Barta and Temple with polynomials for a quadratic-plus-quartic potential in a box

(a) A particle in the interval |x| < 1, with ψ = 0 on the boundary, has H = −d²/dx² + V with V = 8x² + 4x⁴ (ħ²/2m = 1). E₀ is its lowest energy. Enclose E₀.
(b) As in (a), with V = 12x² + 4x⁴.
(c) As in (a), with V = 30x² + 4x⁴.

Bounds are rounded outwards (lower ones down, upper ones up), the second level without V is rounded down, and energy variances are rounded up. Gaps and percentages come from the rounded numbers as printed.

(a) The ground state has no node, so work among even states. By symmetry all formulas are written for x > 0.

If ψ > 0 inside, Barta's inequality gives E₀ ≥ inf U, where U = Hψ/ψ.

For ψ = (1 − x²)(1 − x²/5) = 1 − 6x²/5 + x⁴/5, Hψ = 12/5 + 28x²/5 − 28x⁴/5 − 16x⁶/5 + 4x⁸/5, and
  (5 − x²)(U − 12/5) = 212x²/5 + 12x⁴ − 4x⁶ = x⁴(12 − 4x²) + 212x²/5 ≥ 0
so E₀ ≥ 12/5 = 2.4.

For ψ = (1 − x²)(1 − 19x²/25 + 19x⁴/50) = 1 − 44x²/25 + 57x⁴/50 − 19x⁶/50, Hψ = 88/25 − 142x²/25 + 33x⁴/25 + 52x⁶/25 + 38x⁸/25 − 38x¹⁰/25, and
  (1 − x)(1 + x)(50 − 38x² + 19x⁴)(U − 88/25) = 644x²/25 − 3366x⁴/25 + 4272x⁶/25 + 76x⁸ − 76x¹⁰ = x²(x² − 2/5)²[(1 − x²)(304/5 + 76x²) + 352/5] + 64x²(x² − 1/4)² + x²(96/125 − 14x²/125) ≥ 0
so E₀ ≥ 88/25 = 3.52.

Without V the second level of this sector is 9π²/4 > 22. As
  V = 8x² + 4x⁴ ≥ 0
H's second level is E₁ ≥ 22 = ρ. If E₁ ≥ ρ, then (H − E₀)(H − ρ) ≥ 0, so a state of mean energy η < ρ and variance σ² gives Temple's bounds η − σ²/(ρ − η) ≤ E₀ ≤ η.

For ψ = 1 − 3x²/2 + x⁴/2, (H − 4)ψ = −1 + 8x² − 10x⁴ − 2x⁶ + 2x⁸. Averaging over the normalized measure, ⟨xⁿ⟩ = 1/(n + 1). Then
  ‖ψ‖² = ⟨1 − 3x² + 13x⁴/4 − 3x⁶/2 + x⁸/4⟩ = 1 − 1 + 13/20 − 3/14 + 1/36 = 146/315
  (ψ, (H − 4)ψ) = ⟨−1 + 19x²/2 − 45x⁴/2 + 17x⁶ − 4x¹⁰ + x¹²⟩ = −1 + 19/6 − 9/2 + 17/7 − 4/11 + 1/13 = −575/3003
  ‖(H − 4)ψ‖² = ⟨1 − 16x² + 84x⁴ − 156x⁶ + 64x⁸ + 72x¹⁰ − 36x¹² − 8x¹⁴ + 4x¹⁶⟩ = 1 − 16/3 + 84/5 − 156/7 + 64/9 + 72/11 − 36/13 − 8/15 + 4/17 = 589829/765765
so η = 4 + (−575/3003)/(146/315) = 74887/20878 and σ² = (589829/765765)/(146/315) − (8625/20878)² < 1.5. Thus E₀ ≥ 74887/20878 − 1.5/(22 − 74887/20878) > 3.505.

So 3.520 ≤ E₀ ≤ 3.587, a gap of 2.6% of the kinetic energy (2.56). Numerically (uncertified) E₀ ≈ 3.5716. On the same scale the lower bounds 2.400, 3.520 and 3.505 miss it by 46%, 2.0% and 2.6%, and the upper by 0.60%.

(b) For ψ = (1 − x²)(1 − x²/5) = 1 − 6x²/5 + x⁴/5, Hψ = 12/5 + 48x²/5 − 52x⁴/5 − 12x⁶/5 + 4x⁸/5, and
  (5 − x²)(U − 12/5) = 312x²/5 + 8x⁴ − 4x⁶ = x⁴(8 − 4x²) + 312x²/5 ≥ 0
so E₀ ≥ 12/5 = 2.4.

For ψ = (1 − x²)(1 − 15x²/16 + x⁴/2) = 1 − 31x²/16 + 23x⁴/16 − x⁶/2, Hψ = 31/8 − 21x²/4 − 17x⁴/4 + 19x⁶/2 − x⁸/4 − 2x¹⁰, and
  (1 − x)(1 + x)(16 − 15x² + 8x⁴)(U − 31/8) = 289x²/8 − 1257x⁴/8 + 183x⁶ − 4x⁸ − 32x¹⁰ = x²(x² − 1/2)²[(1 − x²)(68 + 32x²) + 71] + 16x²(x² − 73/256)² + 303x²/4096 ≥ 0
so E₀ ≥ 31/8 = 3.875.

As
  V = 12x² + 4x⁴ ≥ 0
H's second level is E₁ ≥ 22 = ρ.

For ψ = 1 − 3x²/2 + x⁴/2, (H − 4)ψ = −1 + 12x² − 16x⁴ + 2x⁸. Averaging over the normalized measure, ⟨xⁿ⟩ = 1/(n + 1). Then
  ‖ψ‖² = ⟨1 − 3x² + 13x⁴/4 − 3x⁶/2 + x⁸/4⟩ = 1 − 1 + 13/20 − 3/14 + 1/36 = 146/315
  (ψ, (H − 4)ψ) = ⟨−1 + 27x²/2 − 69x⁴/2 + 30x⁶ − 6x⁸ − 3x¹⁰ + x¹²⟩ = −1 + 9/2 − 69/10 + 30/7 − 2/3 − 3/11 + 1/13 = 349/15015
  ‖(H − 4)ψ‖² = ⟨1 − 24x² + 176x⁴ − 384x⁶ + 252x⁸ + 48x¹⁰ − 64x¹² + 4x¹⁶⟩ = 1 − 8 + 176/5 − 384/7 + 28 + 48/11 − 64/13 + 4/17 = 86677/85085
so η = 4 + (349/15015)/(146/315) = 84559/20878 and σ² = (86677/85085)/(146/315) − (1047/20878)² < 2.2. Thus E₀ ≥ 84559/20878 − 2.2/(22 − 84559/20878) > 3.927.

So 3.927 ≤ E₀ ≤ 4.051, a gap of 4.7% of the kinetic energy (2.64). Numerically (uncertified) E₀ ≈ 4.0006. On the same scale the lower bounds 2.400, 3.875 and 3.927 miss it by 61%, 4.8% and 2.8%, and the upper by 1.9%.

(c) For ψ = (1 − x²)(1 − 8x²/5 + 7x⁴/5) = 1 − 13x²/5 + 3x⁴ − 7x⁶/5, Hψ = 26/5 − 6x² − 32x⁴ + 398x⁶/5 − 30x⁸ − 28x¹⁰/5, and
  (1 − x)(1 + x)(5 − 8x² + 7x⁴)(U − 26/5) = 188x²/5 − 238x⁴ + 2172x⁶/5 − 150x⁸ − 28x¹⁰ = x²(x² − 1/3)²[(1 − x²)(590/3 + 28x²) + 622/5] + 4x²(x² − 88/135)² + 4124x²/18225 ≥ 0
so E₀ ≥ 26/5 = 5.2.

As
  V = 30x² + 4x⁴ ≥ 0
H's second level is E₁ ≥ 22 = ρ.

For ψ = 1 − 2x² + x⁴, (H − 6)ψ = −2 + 30x² − 62x⁴ + 22x⁶ + 4x⁸. Averaging over the normalized measure, ⟨xⁿ⟩ = 1/(n + 1). Then
  ‖ψ‖² = ⟨1 − 4x² + 6x⁴ − 4x⁶ + x⁸⟩ = 1 − 4/3 + 6/5 − 4/7 + 1/9 = 128/315
  (ψ, (H − 6)ψ) = ⟨−2 + 34x² − 124x⁴ + 176x⁶ − 102x⁸ + 14x¹⁰ + 4x¹²⟩ = −2 + 34/3 − 124/5 + 176/7 − 34/3 + 14/11 + 4/13 = −384/5005
  ‖(H − 6)ψ‖² = ⟨4 − 120x² + 1148x⁴ − 3808x⁶ + 5148x⁸ − 2488x¹⁰ − 12x¹² + 176x¹⁴ + 16x¹⁶⟩ = 4 − 40 + 1148/5 − 544 + 572 − 2488/11 − 12/13 + 176/15 + 16/17 = 52288/7293
so η = 6 + (−384/5005)/(128/315) = 831/143 and σ² = (52288/7293)/(128/315) − (27/143)² < 17.7. Thus E₀ ≥ 831/143 − 17.7/(22 − 831/143) > 4.71.

So 5.20 ≤ E₀ ≤ 5.82, a gap of 20% of the kinetic energy (3.11). Numerically (uncertified) E₀ ≈ 5.664. On the same scale the lower bounds 5.20 and 4.71 miss it by 15% and 31%, and the upper by 5.0%.